Solvable potentials from below for a cubic potential on the line

(a) A particle on the line has H = −d²/dx² + V with V = 4|x|³ − x² − |x|/2 (ħ²/2m = 1). E₀ < E₁ < … are its levels among odd states. Bound the first levels from below, each by its own solvable potential, and enclose the spacing E₁ − E₀.
(b) As in (a), with V = 4|x|³ − x² − 4|x|.

Bounds are rounded outwards (lower ones down, upper ones up). Percentages and bounds on E₁ − E₀ come from the rounded numbers as printed.

(a) Writing ψ = xf(|x|) makes f a radial function in 3 dimensions, with ∇²f = f″ + 2f′/x and weight x². Below, x stands for |x|.

By the min–max principle, V ≥ V₀ + C everywhere puts each level at least C above the matching level of V₀. The best V₀ can differ for each n.

Level n = 0. The harmonic potential V₀ = 4x² has levels eₙ = 2(4n + 3). Since
  V − V₀ + 13/8 = 4x³ − 5x² − x/2 + 13/8 = 4x(x − 7/8)² + 2(x − 57/64)² + 79/2048 ≥ 0
min–max gives E₀ ≥ 6 − 13/8 = 35/8.

Level n = 1. The harmonic potential V₀ = 25x²/4 has levels eₙ = (5/2)(4n + 3). Since
  V − V₀ + 25/6 = 4x³ − 29x²/4 − x/2 + 25/6 = (x − 5/4)²(4x + 13/5) + (3/20)(x − 5/6)² ≥ 0
min–max gives E₁ ≥ 35/2 − 25/6 = 40/3.

Level n = 2. The harmonic potential V₀ = 64x²/9 has levels eₙ = (8/3)(4n + 3). Since
  V − V₀ + 23/4 = 4x³ − 73x²/9 − x/2 + 23/4 = 4x(x − 4/3)² + (23/9)(x − 3/2)² + x/18 ≥ 0
min–max gives E₂ ≥ 88/3 − 23/4 = 283/12.

Upper bounds. The eigenvalues of H on any two-dimensional subspace, its Ritz values, lie above E₀ and E₁ in turn. Take φ = x³ e^(−5x) and the orthogonal χ = (x − 9/10)φ. Matrix elements are taken as (g, Hh) = ∫(g′h′ + Vgh). Averaging over the normalized φ², ⟨xⁿ⁺¹⟩/⟨xⁿ⟩ = (n + 9)/10, so ⟨1/x²⟩ = 25/14, ⟨1/x⟩ = 5/4, ⟨x⟩ = 9/10, ⟨x²⟩ = 9/10, ⟨x³⟩ = 99/100, ⟨x⁴⟩ = 297/250 and ⟨x⁵⟩ = 3861/2500. Then
  (φ, Hφ) = ⟨4x³ − x² − x/2 + 25 − 30/x + 9/x²⟩ = 99/25 − 9/10 − 9/20 + 25 − 75/2 + 225/14 = 4327/700
  (φ, Hχ) = ⟨4x⁴ − 23x³/5 + 2x²/5 + 509x/20 − 115/2 + 39/x − 81/(10x²)⟩ = 594/125 − 2277/500 + 9/25 + 4581/200 − 115/2 + 195/4 − 405/28 = 1741/7000
  (χ, Hχ) = ⟨4x⁵ − 41x⁴/5 + 227x³/50 + 2509x²/100 − 17081x/200 + 397/4 − 459/(10x) + 729/(100x²)⟩ = 3861/625 − 12177/1250 + 22473/5000 + 22581/1000 − 153729/2000 + 397/4 − 459/8 + 729/56 = 107797/70000
  ‖χ‖² = ⟨x² − 9x/5 + 81/100⟩ = 9/10 − 81/50 + 81/100 = 9/100
The Ritz values solve (E − 4327/700)(E − 107797/6300) = 3031081/4410000, so E₀ ≤ 7337/630 − √((34427/6300)² + 3031081/4410000) < 6.12 and E₁ ≤ 7337/630 + √((34427/6300)² + 3031081/4410000) < 17.18.

So 4.37 ≤ E₀ ≤ 6.12 and 13.33 ≤ E₁ ≤ 17.18, which gives 7.21 ≤ E₁ − E₀ ≤ 12.81. Numerically (not certified) the levels are 4.973, 14.811 and 26.098, so the lower bounds 4.37, 13.33 and 23.58 miss by 6.1%, 15% and 26% of the first spacing.

(b) Level n = 0. The harmonic potential V₀ = 9x²/4 has levels eₙ = (3/2)(4n + 3). Since
  V − V₀ + 27/8 = 4x³ − 13x²/4 − 4x + 27/8 = (x − 1)²(4x + 1/4) + (9/2)(x − 5/6)² ≥ 0
min–max gives E₀ ≥ 9/2 − 27/8 = 9/8.

Level n = 1. The harmonic potential V₀ = 4x² has levels eₙ = 2(4n + 3). Since
  V − V₀ + 16/3 = 4x³ − 5x² − 4x + 16/3 = 4x(x − 1)² + 3(x − 4/3)² ≥ 0
min–max gives E₁ ≥ 14 − 16/3 = 26/3.

Level n = 2. The harmonic potential V₀ = 25x²/4 has levels eₙ = (5/2)(4n + 3). Since
  V − V₀ + 9 = 4x³ − 29x²/4 − 4x + 9 = (x − 3/2)²(4x + 8/3) + (25/12)(x − 6/5)² ≥ 0
min–max gives E₂ ≥ 55/2 − 9 = 37/2.

Upper bounds. Take φ = x² e^(−4x) and the orthogonal χ = (x − 7/8)φ. Averaging over the normalized φ², ⟨xⁿ⁺¹⟩/⟨xⁿ⟩ = (n + 7)/8, so ⟨1/x²⟩ = 32/15, ⟨1/x⟩ = 4/3, ⟨x⟩ = 7/8, ⟨x²⟩ = 7/8, ⟨x³⟩ = 63/64, ⟨x⁴⟩ = 315/256 and ⟨x⁵⟩ = 3465/2048. Then
  (φ, Hφ) = ⟨4x³ − x² − 4x + 16 − 16/x + 4/x²⟩ = 63/16 − 7/8 − 7/2 + 16 − 64/3 + 128/15 = 221/80
  (φ, Hχ) = ⟨4x⁴ − 9x³/2 − 25x²/8 + 39x/2 − 34 + 20/x − 7/(2x²)⟩ = 315/64 − 567/128 − 175/64 + 273/16 − 34 + 80/3 − 112/15 = 13/640
  (χ, Hχ) = ⟨4x⁵ − 8x⁴ + 13x³/16 + 1423x²/64 − 881x/16 + 225/4 − 91/(4x) + 49/(16x²)⟩ = 3465/512 − 315/32 + 819/1024 + 9961/512 − 6167/128 + 225/4 − 91/3 + 98/15 = 7419/5120
  ‖χ‖² = ⟨x² − 7x/4 + 49/64⟩ = 7/8 − 49/32 + 49/64 = 7/64
The Ritz values solve (E − 221/80)(E − 7419/560) = 169/44800, so E₀ ≤ 4483/560 − √((367/70)² + 169/44800) < 2.8 and E₁ ≤ 4483/560 + √((367/70)² + 169/44800) < 13.3.

So 1.1 ≤ E₀ ≤ 2.8 and 8.6 ≤ E₁ ≤ 13.3, which gives 5.8 ≤ E₁ − E₀ ≤ 12.2. Numerically (not certified) the levels are 2.14, 11.17 and 21.81, so the lower bounds 1.1, 8.6 and 18.5 miss by 12%, 28% and 37% of the first spacing.